Two-sided bounds on the three lowest triplet M = 1 levels of charges −1, −1, +6 with masses 1, 1, ∞ in a plane

Particles 1, 2 and 3 have charges −1, −1, +6 and masses 1, 1, ∞, and move in a continuous plane, with 1/r potentials. The first two are identical, with spin ½. With ħ = 1,
H = p₁²/2 + p₂²/2 − 6/r₁ − 6/r₂ + 1/r₁₂,
where r₁ and r₂ are measured from particle 3.
The triplet M = 1 sector has angular momentum 1 and antisymmetry in the positions of 1 and 2. Its continuum starts at E∞ = −72, the 1s energy of the pair (1, 3). Enclose its lowest levels E₁ ≤ E₂ ≤ E₃, relative to the binding energies Bₖ = E∞ − Eₖ.

Bounds and the final ranges are rounded outwards (lower ends down, upper ends up). Gaps, shortfalls and percentages in the text come from the printed numbers, unless stated otherwise.

Dropping the repulsion. Removing the positive term 1/r₁₂ lowers every level and leaves the hydrogenic energies −18/(n₁ − ½)² − 18/(n₂ − ½)², of which those with both particles above 1s lie in the continuum. So E₁ ≥ −80.000 (1s2p), E₂ ≥ −74.880 (1s3p), E₃ ≥ −73.470 (1s4p) and E₄ ≥ −72.889 (1s5p). These products are antisymmetrized. The radial functions begin 1s ∝ exp(−12r), 2p ∝ r exp(−4r), 3p ∝ r(1 − 1.6r) exp(−2.4r), 4p ∝ r(1 − (16/7)r + 0.980r²) exp(−(12/7)r) and 5p ∝ r(1 − (8/3)r + (16/9)r² − 0.316r³) exp(−(4/3)r).

Bazley's projection. Part of the repulsion can be put back: summed over the lowest j of these states, Cauchy–Schwarz gives 1/r₁₂ ≥ Σ |m⟩(D⁻¹)ₘₙ⟨n| with Dₘₙ = ⟨m|r₁₂|n⟩. For 1s2p, 1s3p, 1s4p and 1s5p,
D ≈ [0.513, −0.180, −0.0768, −0.0465; −0.180, 1.50, −0.455, −0.189; −0.0768, −0.455, 3.00, −0.835; −0.0465, −0.189, −0.835, 5.00],
D⁻¹ ≈ [2.07, 0.288, 0.110, 0.0486; 0.288, 0.749, 0.136, 0.0537; 0.110, 0.136, 0.376, 0.0690; 0.0486, 0.0537, 0.0690, 0.214],
whose diagonal keeps 81%, 80%, 78% and 73% of their mean repulsions 2.56, 0.935, 0.480 and 0.292. Adding such a matrix, unrounded, to the j energies and diagonalizing gives the bounds below, for some of the j tried. States left out keep their energies, and are named in brackets where they set a bound.
j | up to | E₁ ≥ | E₂ ≥ | E₃ ≥ | E₄ ≥
1 | 1s2p | −78.051 | −74.880 (1s3p) | −73.470 (1s4p) | −72.889 (1s5p)
2 | 1s3p | −77.981 | −74.171 | −73.470 (1s4p) | −72.889 (1s5p)
3 | 1s4p | −77.961 | −74.142 | −73.100 | −72.889 (1s5p)
4 | 1s5p | −77.953 | −74.133 | −73.087 | −72.659
5 | 1s6p | −77.948 | −74.129 | −73.082 | −72.654
9 | 1s10p | −77.942 | −74.123 | −73.077 | −72.649

Temple and Lehmann. Take the bound on E₄ as ρ = −72.649. No level lies between E₃ and ρ, so (H − E₃)(H + 72.649) ≥ 0. Any ψ with ⟨H⟩ < −72.649 and variance σ² then gives E₃ ≥ ⟨H⟩ − σ²/(−72.649 − ⟨H⟩). Temple's bound uses the third Rayleigh–Ritz function, and Lehmann's the function that maximizes the right-hand side, among
ψ = [w₂P(Ω) + w₁P(Ω − 2)] exp(−12r₁ − 2.4r₂) + w₂P(Ω − 2) exp(−14r₁ − 14r₂) − (1 ↔ 2),
where wⱼ = xⱼ + iyⱼ, and each P(n) is a polynomial of degree n in r₁, r₂, r₁₂ (absent for n < 0). In a plane 1/r isn't square-integrable, so ‖Hψ‖ is finite only if the poles cancel. P is therefore restricted so that each term has the logarithmic slopes −12 in r₁, −12 in r₂ and 1 in r₁₂ at every contact where it doesn't vanish. The last is only a convenience, skipped for equal exponents, since the exchange term puts a node at r₁₂ = 0. The first that qualifies is, to three digits,
w₂(1 + r₁₂) exp(−12r₁ − 2.4r₂) − (1 ↔ 2).
For φ = w₂ exp(−12r₁ − 2.4r₂), with θᵢ the angle at particle i,
Hφ/φ ≈ −74.88 − 2.4/r₂ + 1/r₁₂,
[H, r₁₂]φ/φ ≈ −2/r₁₂ + 12 cos θ₁ + 2.4 cos θ₂ + w₁/(w₂r₁₂),
so a factor 1 + r₁₂ cancels φ's pole at r₁₂ = 0. In ψ the exchange term adds a node there, which changes that factor to 1 + (1/3)r₁₂. The table gives the Ritz upper bound, that function's variance, the two lower bounds, and the gap from Lehmann to Ritz.
Ω | terms | Ritz | σ² | Temple | Lehmann | gap/B₃ | seconds
2 | 5 | −69.0 | 290 | – | – | – | 0.1
3 | 15 | −72.744 | 5.36 | −130 | −74.3 | 1.5 | 0.2
4 | 37 | −72.963 | 3.05 | −82.7 | −73.76 | 0.78 | 0.4
5 | 73 | −73.015 | 0.416 | −74.2 | −73.069 | 0.053 | 0.6
6 | 126 | −73.0242 | 0.137 | −73.39 | −73.0333 | 0.0089 | 1
7 | 199 | −73.02583 | 0.0173 | −73.072 | −73.02640 | 5.6e-4 | 3
8 | 295 | −73.02604 | 0.00280 | −73.0335 | −73.02615 | 1.1e-4 | 7
Up to Ω = 2 the Ritz value exceeds −72.649, so no lower bound is given. Interval arithmetic certifies −73.02615 ≤ E₃ ≤ −73.02604, and the upper bound gives the scale B₃ ≈ 1.026.

Where the slack in E₃ is. By quadrature, each range of the larger distance holds these shares of the Ritz function's probability and variance:
max(r₁, r₂) | probability at Ω = 6 | σ² at Ω = 3 | σ² at Ω = 6
below 0.02 | < 0.1% | 2.8% | 1.6%
0.02 to 0.3 | 1.1% | 73.8% | 71.4%
0.3 to 4 | 62.8% | 22.7% | 24.5%
4 to 9 | 36.1% | 0.7% | 2.5%
above 9 | < 0.1% | < 0.1% | < 0.1%

Level 2. The lower bound on E₃, rounded down, now serves as ρ = −73.027, with
ψ = [w₂P(Ω) + w₁P(Ω − 2)] exp(−12r₁ − 3.4r₂) + w₂P(Ω − 2) exp(−14r₁ − 14r₂) − (1 ↔ 2). Its first term has Hφ/φ ≈ −77.78 − 0.9/r₂ + 1/r₁₂.
Ω | terms | Ritz | σ² | Temple | Lehmann | gap/B₂ | seconds
2 | 5 | −73.61 | 16.3 | −102 | −78.3 | 2.3 | 0.09
3 | 15 | −73.951 | 4.20 | −78.5 | −75.0 | 0.52 | 0.2
4 | 37 | −74.007 | 0.398 | −74.42 | −74.077 | 0.035 | 0.3
5 | 73 | −74.0143 | 0.104 | −74.12 | −74.0198 | 0.0027 | 0.6
6 | 126 | −74.01514 | 0.00798 | −74.0233 | −74.01538 | 1.2e-4 | 2
7 | 199 | −74.015210 | 9.69e-4 | −74.01620 | −74.015235 | 1.2e-5 | 3
8 | 295 | −74.0152169 | 7.03e-5 | −74.015289 | −74.0152209 | 2.0e-6 | 8
So −74.0152209 ≤ E₂ ≤ −74.0152169, and the upper bound gives the scale B₂ ≈ 2.015.

What mattered for E₂. With the space at Ω = 6 restricted in one way at a time, the unrounded bounds lie this far from the unrounded Ritz value at Ω = 8, in units of B₂:
restriction | terms | Ritz above | Lehmann below
full space | 126 | 3.8e-5 | 7.8e-5
without exp(−14r₁ − 14r₂) | 96 | 2.0e-4 | 0.049
only the factor w₂ | 101 | 3.8e-5 | 1.4e-4
Lifting the cusp conditions, at the price of an infinite variance, takes the Ritz excess from 0.0036 to 0.0027 at Ω = 4 (55 terms), from 4.5e-4 to 2.8e-4 at Ω = 5 (96 terms) and from 3.8e-5 to 2.5e-5 at Ω = 6 (154 terms).

Level 1. The lower bound on E₂, rounded down, now serves as ρ = −74.02, with
ψ = [w₂P(Ω) + w₁P(Ω − 2)] exp(−12r₁ − 5.6r₂) + w₂P(Ω − 2) exp(−14r₁ − 14r₂) − (1 ↔ 2). Its first term has Hφ/φ ≈ −87.68 + 2.4/r₂ + 1/r₁₂.
Ω | terms | Ritz | σ² | Temple | Lehmann | gap/B₁ | seconds
1 | 1 | −76.18 | 73.9 | −111 | −111 | 6.2 | 0.04
2 | 5 | −77.52 | 7.82 | −79.8 | −78.9 | 0.25 | 0.06
3 | 15 | −77.615 | 0.602 | −77.79 | −77.72 | 0.019 | 0.2
4 | 37 | −77.6197 | 0.0888 | −77.645 | −77.6268 | 0.0013 | 0.3
5 | 73 | −77.62001 | 0.00321 | −77.62091 | −77.62039 | 6.8e-5 | 0.5
6 | 126 | −77.620028 | 3.63e-4 | −77.62013 | −77.620066 | 6.8e-6 | 1
7 | 199 | −77.62002914 | 4.63e-5 | −77.620043 | −77.6200366 | 1.3e-6 | 3
8 | 295 | −77.62002917 | 1.51e-5 | −77.6200334 | −77.6200316 | 4.3e-7 | 8
So −77.6200316 ≤ E₁ ≤ −77.62002917, and the upper bound gives the scale B₁ ≈ 5.620.

Uncertified moments of three trial functions for E₁:
function | Ritz, Ω = 3 | Lehmann, Ω = 3 | Ritz, Ω = 8
⟨r₁⟩ = ⟨r₂⟩ | 0.3345 | 0.3292 | 0.3372
⟨r₁₂⟩ | 0.5963 | 0.5858 | 0.6015
⟨1/r₁₂⟩ | 2.205 | 2.227 | 2.197

Bazley's slack. At j = 9, with an eigenvector of about 0.997 1s2p − 0.078 1s3p − 0.023 1s4p − 0.011 1s5p + …, the bound E₁ ≥ −77.942 falls short of the best upper bound by 0.057 B₁. By the unrounded bounds, adding the single state 2s2p recovers 1.4% of the shortfall, 2s3p 0.12% and 2p3s 0.038%. These gains needn't add, and these states together recover 1.8%.

What follows. Far out, the outer particle feels −5/r, so B = 12.5/ν² defines an effective quantum number ν. The last 3 columns show how far each lower bound falls short of the best upper one, divided by that level's scale.
k | Bₖ | ν | no repulsion | Bazley | Lehmann
1 | 5.62002917 to 5.62003160 | 1.4913 to 1.4914 | 0.42 | 0.057 | 4.3e-7
2 | 2.0152169 to 2.0152209 | 2.4905 to 2.4906 | 0.43 | 0.053 | 2.0e-6
3 | 1.02604 to 1.02615 | 3.4901 to 3.4904 | 0.43 | 0.050 | 1.1e-4